Foreseeing from small pieces where a 2-RDM bound needs help: 10 electrons in 8 orbitals of methylglyoxal

Methylglyoxal (C₃H₄O₂, SMILES CC(=O)C=O, with its heavy atoms numbered from the left). Bond lengths in Å: C2–C4 1.53; C4–O5 1.20; C4–H9 1.11. We keep 10 electrons in 8 localized RHF/6-31G orbitals, and freeze the other 28. Filled in the mean field: 1 = sp(O5), 2 = σ(C2–C4), 3 = σ(C4–H9), 4 = π(C4–O5), 5 = p(O5). Empty: 6 = π*(C4–O5), 7 = σ*(C2–C4), 8 = σ*(C4–H9).

H = Σ h_pq E_pq + ½ Σ (pq|rs)(E_pq E_rs − δ_qr E_ps), where E_pq = a_p†a_q + b_p†b_q, and a and b annihilate up and down electrons. Our bounds are for this finite model, defined by these rounded integrals, with h_pq = h_qp, (pq|rs) = (qp|rs) = (rs|pq) and all others zero. Repulsion integrals under 15 were replaced by their mean field. All energies are in millihartree.
h11 = −5219, h22 = −4194, h33 = −4113, h44 = −4751, h55 = −4961, h66 = −4349, h77 = −3257, h88 = −3248, h12 = 21, h13 = 21, h17 = 16, h18 = −18, h23 = −155, h24 = −2, h25 = −133, h27 = 521, h28 = 31, h35 = 136, h37 = 38, h38 = −551, h46 = 416, h57 = −194, h58 = −225, h67 = −3, h68 = 3, h78 = −175
(11|11) = 885, (11|22) = 263, (11|33) = 265, (11|44) = 572, (11|55) = 718, (11|66) = 500, (11|77) = 283, (11|88) = 282, (22|22) = 706, (22|33) = 408, (22|44) = 360, (22|55) = 302, (22|66) = 434, (22|77) = 634, (22|88) = 404, (33|33) = 700, (33|44) = 364, (33|55) = 306, (33|66) = 444, (33|77) = 409, (33|88) = 640, (44|44) = 562, (44|55) = 568, (44|66) = 531, (44|77) = 366, (44|88) = 366, (55|55) = 755, (55|66) = 502, (55|77) = 321, (55|88) = 321, (66|66) = 564, (66|77) = 435, (66|88) = 437, (77|77) = 620, (77|88) = 407, (88|88) = 636
(14|14) = 65, (15|15) = 107, (16|16) = 54, (23|23) = 15, (26|26) = 27, (27|27) = 153, (28|28) = 19, (34|34) = 15, (36|36) = 34, (37|37) = 20, (38|38) = 157, (45|45) = 25, (46|46) = 168, (56|56) = 15, (57|57) = 22, (58|58) = 21, (67|67) = 23, (68|68) = 22, (78|78) = 22
(11|17) = −16, (11|18) = 18, (11|27) = −44, (11|28) = −15, (11|38) = 44, (11|46) = −212, (11|57) = 85, (11|58) = 82, (11|78) = 40, (22|23) = 20, (22|28) = −16, (22|37) = −35, (22|38) = 96, (22|46) = 97, (22|57) = −45, (33|23) = 15, (33|27) = −93, (33|28) = 34, (33|38) = 17, (33|46) = 102, (33|57) = −17, (33|58) = −41, (44|25) = 16, (44|27) = −73, (44|35) = −17, (44|38) = 76, (44|46) = −88, (44|57) = 36, (44|58) = 35, (44|78) = 33, (55|25) = 17, (55|27) = −51, (55|28) = −18, (55|35) = −19, (55|37) = 17, (55|38) = 51, (55|46) = −168, (55|57) = 78, (55|58) = 75, (55|78) = 44, (66|25) = 15, (66|27) = −99, (66|38) = 105, (66|57) = 17, (66|58) = 18, (66|78) = 23, (77|28) = −16, (77|37) = −26, (77|38) = 100, (77|46) = 83, (77|57) = −40, (88|27) = −96, (88|28) = 26, (88|46) = 87, (88|58) = −40
(14|16) = −57, (15|17) = 24, (15|18) = 23, (23|38) = 16, (24|26) = 19, (24|67) = −16, (25|27) = −21, (26|36) = 18, (26|67) = −23, (27|38) = −41, (27|46) = −33, (27|78) = −15, (28|78) = −16, (34|36) = 22, (34|68) = 16, (35|38) = −20, (36|48) = 15, (36|68) = 24, (37|78) = 16, (38|46) = 34, (45|56) = −18, (46|57) = −45, (46|58) = −42, (57|58) = 18

We want to raise a lower bound on the energy E of the lowest singlet. In a large molecule, trying every condition would be too slow. Can small pieces of it, as in the method of increments, tell us which to add? The variational 2-RDM (two-electron reduced density matrix) lower bound, or bootstrap, is a semidefinite program. Its unknowns are the one- and two-body moments (expectation values), and it minimizes ⟨H⟩ under conditions that the true state meets. The moments that it finds, the minimizer, need not be those of any state. They can be taken real, and averaged over spin rotations. We start with the sum rules ⟨N⟩ = 10, ⟨E_pq N⟩ = 10⟨E_pq⟩ and ⟨S²⟩ = 0, and with ⟨O†O⟩ ≥ 0 for every O that removes two electrons (the P condition), adds two (Q) or moves one (G). At each step we try several further conditions, and keep the cheapest that gains at least half as much as the best.

For orbital 1, say, α1 = a1†a1, β1 = b1†b1, α1′ = 1 − α1, n1 = E11, m1 = 2 − n1, S1 is its spin, and z1, s1 and d1 project on zero, single and double occupation. A configuration lists the number of electrons in each orbital. The upper bound comes from a truncated configuration-interaction (CI) trial state, here CISDT (up to three electrons moved from 22222000), at −26892.540. Its main configurations, with their weights rounded down, are 22222000 94.3%, 22202200 3.1%, 22022002 0.68%, 20222020 0.54%, 22211110 0.25%, 22211101 0.22%. We build several such states with the help of full CI, which is affordable here, and pick one with a small error. Full CI also guides the search, by showing how much is left to gain. Numbers are computed in floating point unless they are called proved. Proved bounds are rounded outwards. Unproved energies and gains can be off by 1 in their last digit, as we round them so that they add up. Working uses the printed numbers, an expectation value given without working uses the unrounded moments, and a 0 may be a small number rounded.

We group each empty orbital with the filled one with which it has the largest exchange integral (pq|pq), which gives {1}, {2,7}, {3,8}, {4,6} and {5}. A piece is a few of these groups, with the other orbitals frozen at their mean-field occupations. P, Q and G are exact for two electrons or two holes, so the error starts with pairs of groups. We compare them with the lowest singlet of each such piece that has two to four empty orbitals.
piece | filled orbitals | largest integral that excites both | gap
{2,3,7,8} | σ(C2–C4) and σ(C4–H9) | (27|38) = −41 | 0.575
{2,4,6,7} | σ(C2–C4) and π(C4–O5) | (27|46) = −33 | 1.153
{3,4,6,8} | σ(C4–H9) and π(C4–O5) | (38|46) = 34 | 2.611
If these errors simply added, the whole bound's would be 4.339.

Step 1. P, Q and G give −26903.835, which leaves a gap of 11.295. We show a few of the moments, rounded, in units of 10⁻⁴. We mostly pick ones that differ a lot from the trial state's, or that a test below depends on.
moment | meaning | trial state | minimizer
d7 | σ*(C2–C4) doubly occupied | 58 | 86
n6 | electrons in π*(C4–O5) | 750 | 938
m2n7 | holes in σ(C2–C4) times electrons in σ*(C2–C4) | 239 | 358
m3n6 | holes in σ(C4–H9) times electrons in π*(C4–O5) | 32 | 221
m5n7 | holes in p(O5) times electrons in σ*(C2–C4) | 38 | 148
S7·S8 | spin correlation of σ*(C2–C4) and σ*(C4–H9) | −1 | 17
E83² | a pair from σ(C4–H9) to σ*(C4–H9) | −1612 | −1959
Against the trial state, the minimizer changes the terms of H that move no electrons by +17.81. Among the others, it saves most on moving a pair from σ(C4–H9) to σ*(C4–H9) (−5.45), then a pair from σ(C2–C4) to σ*(C2–C4) (−4.31), then a pair from π(C4–O5) to π*(C4–O5) (−3.36).
With K = n6 + n7 + n8 electrons excited, ⟨K(K − 1)⟩/⟨K⟩ would be 1 for double excitations alone. It is 1.00 in the trial state and 1.65 in the minimizer, whose excitations come in larger bunches.

To find the numbered tests, we scan thousands of simple inequalities at the minimizer, and pick a few that it breaks, favouring short ones with a large estimated gain.

(1) W = S5·S7 − S7·S8 vanishes unless σ*(C2–C4) has an unpaired electron. If only orbital 5 has one too, W ≥ −¾, and if only 8 has, W ≥ −¼. If both have, W is 0 in the quartet and ±½√3 in the doublets. So, rounding down, W ≥ −⅞ s7.
⟨⅞ s7 + S5·S7 − S7·S8⟩ = ⅞(40) + (−37) − 17 = −19, which is impossible. The trial state gives 21.4.

(2) X = α2′ + α5′ − α7 takes integer values, so X(X − 1) ≥ 0.
⟨½X(X − 1)⟩ = ⟨α7 + α2′α5′ − α2′α7 − α5′α7⟩ = 106 + 27 − 92 − 49 = −8, which is impossible. The trial state gives 1.4.

Erdahl's T1 condition is ⟨O†O + OO†⟩ ≥ 0 for any sum O of products of three annihilators. The three-body terms cancel. Braces limit O to some orbitals. We can ask that a few orbitals have a positive reduced density matrix, with only the electron numbers and spins that the other orbitals can complete. Its higher moments are new unknowns, shared with any other condition on those orbitals.
A condition's cost is its number of Lagrange multipliers: one for an equation or inequality, and r(r + 1)/2 for each spin block with r rows, which makes 6304 for P, Q and G. Its gain is the rise in the bound when we add it and solve again. Its gain in its piece is defined in the same way, for the piece made of its own orbitals, with the conditions kept so far that lie there.
condition | cost | gain in its piece | gain
T1 on {2,3,7,8} | 220 | 0.552 | 0.864
T1 on {2,4,6,7} | 220 | 1.128 | 0.191
T1 on {3,4,6,8} | 220 | 2.587 | 0.553
density matrix of {2,3,7,8} | 902 | 0.575 | 3.130
density matrix of {2,4,6,7} | 902 | 1.153 | 0.904
density matrix of {3,4,6,8} | 902 | 2.611 | 2.047
We keep the density matrix of {2,3,7,8}, and the gap falls to 8.165.

Step 2.
moment | meaning | trial state | minimizer
z3 | σ(C4–H9) empty | 72 | 103
m3n6 | holes in σ(C4–H9) times electrons in π*(C4–O5) | 32 | 250
m5n7 | holes in p(O5) times electrons in σ*(C2–C4) | 38 | 130
n6n8 | electrons in π*(C4–O5) times electrons in σ*(C4–H9) | 43 | 229
E83² | a pair from σ(C4–H9) to σ*(C4–H9) | −1612 | −1902
⟨K(K − 1)⟩/⟨K⟩ is 1.60, against 1.00 in the trial state.

T2 is like T1, but for products of a creator followed by two annihilators. The negative eigenvalues of the whole T1 matrix, over spin orbitals, add up to −1098 in those units, with most weight on products of the orbitals 368 (14%), 247 (11%), 257 (6%) and 578 (5%). Those of T2 add up to −6307, led by 4†38 (3%), 6†27 (3%), 6†46 (3%) and 4†46 (3%).

(3) This tests the amplitude for moving an electron from σ*(C2–C4) to σ*(C4–H9) with the T1 operators u = a2a5a7, v = a3a5a8 and w = a3a5a7, writing (u,v) for ⟨u†v + vu†⟩.
(u,u) = ⟨α2α5α7 + α2′α5′α7′⟩ = ⟨α7 + α2′α5′ − α2′α7 − α5′α7⟩ = 102 + 21 − 83 − 44 = −4, which is already impossible
(v,v) = ⟨α3α5α8 + α3′α5′α8′⟩ = ⟨α8 + α3′α5′ − α3′α8 − α5′α8⟩ = 130 + 20 − 112 − 36 = 2
(w,w) = ⟨α3α5α7 + α3′α5′α7′⟩ = ⟨α7 + α3′α5′ − α3′α7 − α5′α7⟩ = 102 + 20 − 12 − 44 = 66
(u,v) = ⟨a3†a8†a7a2⟩ = 2
(u,w) = ⟨−a3†a2α5′ + a3†a2α7⟩ = −(−1) + 5 = 6
(v,w) = ⟨a8†a7 − a8†a7α3′ − a8†a7α5′⟩ = 0 − (−1) − 16 = −15
For O = 6u − 3v − w, (O,O) = 36(−4) + 9(2) + 66 − 36(2) − 12(6) + 6(−15) = −294, which is impossible. The trial state gives 106.

(4) This tests the amplitude for moving two electrons from σ(C4–H9) and π*(C4–O5) to π(C4–O5) and σ*(C4–H9) with the T2 operators u = b3†a3a8, v = b3†a4a6 and w = b4†a3a6.
(u,u) = ⟨α3β3′α8 + α3′β3α8′⟩ = ⟨α3′ − α3′β3′ − α3′α8 + β3′α8⟩ = 117 − 103 − 112 + 106 = 8
(v,v) = ⟨β3′α4α6 + β3α4′α6′⟩ = ⟨α4′ − β3′α4′ + β3′α6 − α4′α6⟩ = 414 − 50 + 66 − 414 = 16
(w,w) = ⟨α3β4′α6 + α3′β4α6′⟩ = ⟨α3′ − α3′β4′ − α3′α6 + β4′α6⟩ = 117 − 50 − 59 + 376 = 384
(u,v) = ⟨a3†a8†a6a4⟩ = 0
(u,w) = ⟨−a8†b4†b3a6⟩ = 94
(v,w) = ⟨−a4†b4†b3a3⟩ = −28
For O = 4u − v − w, (O,O) = 16(8) + 16 + 384 − 8(0) − 8(94) + 2(−28) = −280, which is impossible. The trial state gives 118.

T2′ extends T2 by letting each of its two squares add its own single annihilators, on any of the same orbitals, to O. Doublet or quartet limits O to that spin.
condition | cost | gain in its piece | gain
T1 on {2,4,6,7} | 220 | 1.128 | 0.051
quartet T2 on {2,3,7,8} | 300 | 0.000 | 0.000
quartet T2 on {3,4,6,8} | 300 | 2.587 | 0.719
T1 on {2,3,5,7,8} | 875 | 0.013 | 1.088
density matrix of {3,4,6,8} | 902 | 2.611 | 1.935
quartet T2 on {2,3,5,7,8} | 1275 | 0.020 | 0.961
T2′ on {2,4,6,7} | 2928 | 1.153 | 0.331
We keep T1 on {2,3,5,7,8}, and the gap falls to 7.077.

Step 3.
moment | meaning | trial state | minimizer
z3 | σ(C4–H9) empty | 72 | 99
m3m4 | holes in σ(C4–H9) times holes in π(C4–O5) | 16 | 192
m3n6 | holes in σ(C4–H9) times electrons in π*(C4–O5) | 32 | 237
E64² | a pair from π(C4–O5) to π*(C4–O5) | −3430 | −3699
E43E86 | electrons from σ(C4–H9) to π(C4–O5) and from π*(C4–O5) to σ*(C4–H9) | −205 | −342
⟨K(K − 1)⟩/⟨K⟩ is 1.58, against 1.00 in the trial state.

(5) This tests the amplitude for moving two electrons from σ(C4–H9) and π*(C4–O5) to π(C4–O5) and σ*(C4–H9) with the T2 operators u = b3†a3a8, v = b2†a4a6 and w = b4†a3a6.
(u,u) = ⟨α3β3′α8 + α3′β3α8′⟩ = ⟨α3′ − α3′β3′ − α3′α8 + β3′α8⟩ = 114 − 99 − 107 + 102 = 10
(v,v) = ⟨β2′α4α6 + β2α4′α6′⟩ = ⟨α4′ − β2′α4′ + β2′α6 − α4′α6⟩ = 414 − 24 + 36 − 414 = 12
(w,w) = ⟨α3β4′α6 + α3′β4α6′⟩ = ⟨α3′ − α3′β4′ − α3′α6 + β4′α6⟩ = 114 − 55 − 55 + 379 = 383
(u,v) = 0
(u,w) = ⟨−a8†b4†b3a6⟩ = 92
(v,w) = ⟨−a4†b4†b2a3⟩ = −36
For O = 4u − v − w, (O,O) = 16(10) + 12 + 383 − 8(0) − 8(92) + 2(−36) = −253, which is impossible. The trial state gives 116.

From here on, if no candidate gains much, we also try T2′ on one or two pieces of three groups, which we pick by an estimate on the whole molecule.
condition | cost | gain in its piece | gain
density matrix of {2,4,6,7} | 902 | 1.153 | 0.371
density matrix of {3,4,6,8} | 902 | 2.611 | 1.651
quartet T2 on {3,4,5,6,8} | 1275 | 2.662 | 1.163
T1 on {2,3,4,6,7,8} | 2695 | 2.820 | 1.247
T2′ on {3,4,6,8} | 2928 | 2.611 | 1.095
We keep the density matrix of {3,4,6,8}, and the gap falls to 5.426.

Step 4. The unit is now 10⁻⁵.
moment | meaning | trial state | minimizer
n6 | electrons in π*(C4–O5) | 7503 | 8780
z2 | σ(C2–C4) empty | 566 | 718
m2n6 | holes in σ(C2–C4) times electrons in π*(C4–O5) | 196 | 1330
m4n6 | holes in π(C4–O5) times electrons in π*(C4–O5) | 13543 | 15489
E64² | a pair from π(C4–O5) to π*(C4–O5) | −34304 | −36624
Against the trial state, the minimizer changes the terms of H that move no electrons by +11.84. Among the others, it saves most on moving a pair from π(C4–O5) to π*(C4–O5) (−3.90), then a pair from σ(C2–C4) to σ*(C2–C4) (−2.82), then a pair from σ(C4–H9) to σ*(C4–H9) (−2.67).
⟨K(K − 1)⟩/⟨K⟩ is 1.34, against 1.00 in the trial state.

The negative eigenvalues of T1 add up to −5453, led by 247 (13%), 267 (11%), 348 (9%) and 368 (7%). Those of T2 add up to −33653, led by 6†27 (4%), 4†27 (3%), 7†67 (3%) and 6†38 (3%).

(6) This tests the amplitude for moving two electrons from σ(C2–C4) and π*(C4–O5) to π(C4–O5) and σ*(C2–C4) with the T2 operators u = b2†a2a7, v = b3†a4a6 and w = b4†a2a6.
(u,u) = ⟨α2β2′α7 + α2′β2α7′⟩ = ⟨α2′ − α2′β2′ − α2′α7 + β2′α7⟩ = 854 − 718 − 820 + 741 = 57
(v,v) = ⟨β3′α4α6 + β3α4′α6′⟩ = ⟨α4′ − β3′α4′ + β3′α6 − α4′α6⟩ = 4113 − 211 + 239 − 4053 = 88
(w,w) = ⟨α2β4′α6 + α2′β4α6′⟩ = ⟨α2′ − α2′β4′ − α2′α6 + β4′α6⟩ = 854 − 234 − 307 + 3691 = 4004
(u,v) = 0
(u,w) = ⟨−a7†b4†b2a6⟩ = −508
(v,w) = ⟨−a4†b4†b3a2⟩ = −410
For O = 7u + 4v + w, (O,O) = 49(57) + 16(88) + 4004 + 56(0) + 14(−508) + 8(−410) = −2187, which is impossible. The trial state gives 2800.

condition | cost | gain in its piece | gain
T1 on {2,4,6,7} | 220 | 1.128 | 0.137
quartet T2 on {1,2,3,7,8} | 1275 | 0.000 | 0.061
quartet T2 on {1,2,4,6,7} | 1275 | 1.158 | 0.187
T1 on {2,3,4,6,7,8} | 2695 | 0.826 | 0.359
T2′ on {2,3,7,8} | 2928 | 0.000 | 0.000
T2′ on {2,3,4,6,7,8} | 30201 | 1.113 | 1.887
We keep T2′ on {2,3,4,6,7,8}, and the gap falls to 3.539.

Step 5. The unit is now 10⁻⁴.
moment | meaning | trial state | minimizer
m4 | holes in π(C4–O5) | 722 | 796
n6 | electrons in π*(C4–O5) | 750 | 850
m4n6 | holes in π(C4–O5) times electrons in π*(C4–O5) | 1354 | 1503
E64² | a pair from π(C4–O5) to π*(C4–O5) | −3430 | −3621
E83² | a pair from σ(C4–H9) to σ*(C4–H9) | −1612 | −1757

condition | cost | gain in its piece | gain
density matrix of {2,4,6,7} | 902 | 1.153 | 0.007
quartet T2 on {2,4,5,6,7} | 1275 | 1.024 | 0.009
quartet T2 on {3,4,5,6,8} | 1275 | 0.157 | 0.016
T1 on {2,3,4,6,7,8} | 2695 | 0.001 | 0.000
T2′ on {3,4,6,8} | 2928 | 0.000 | 0.000
T2′ on {1,2,3,7,8} | 10455 | 0.000 | 0.004
T2′ on {1,3,4,6,8} | 10455 | 0.007 | 0.000
T2′ on {2,3,5,7,8} | 10455 | 0.020 | 0.154
T2′ on {3,4,5,6,8} | 10455 | 0.293 | 0.030
The last addition has cut the gain of T1 on {2,3,4,6,7,8} from 0.359 to 0.000. We keep T2′ on {2,3,5,7,8}, and the gap falls to 3.385.

At one of the five steps, a condition with the largest gain in its piece also gained most in the whole. These five additions cost 43335. Leaving out each addition in turn would lose 0.024, 0.027, 0.217, 1.198 and 0.154. For comparison, P, Q and G would leave 5.308 with all of T1 at a cost of 15792, or 2.260 with all of T2′ at a cost of 164856.

For the conditions that we kept, the Lagrange multipliers write H as a constant plus terms with nonnegative expectation values (a sum-of-squares certificate, too long to print). Rounding them and the trial state, checking in exact arithmetic and rounding the result outwards proves −26895.926 ≤ E ≤ −26892.540.
Evaluating the certificate in the trial state shows where the remaining gap is, rounded so as to add up: 0.212 in P, 0.347 in Q, 1.312 in G, 0.048 in the density matrix of {2,3,7,8}, 0.063 in T1 on {2,3,5,7,8}, 0.095 in the density matrix of {3,4,6,8}, 1.075 in T2′ on {2,3,4,6,7,8} and 0.233 in T2′ on {2,3,5,7,8}. Full CI gives −26894.629, so 2.089 of the gap is the trial state's own error.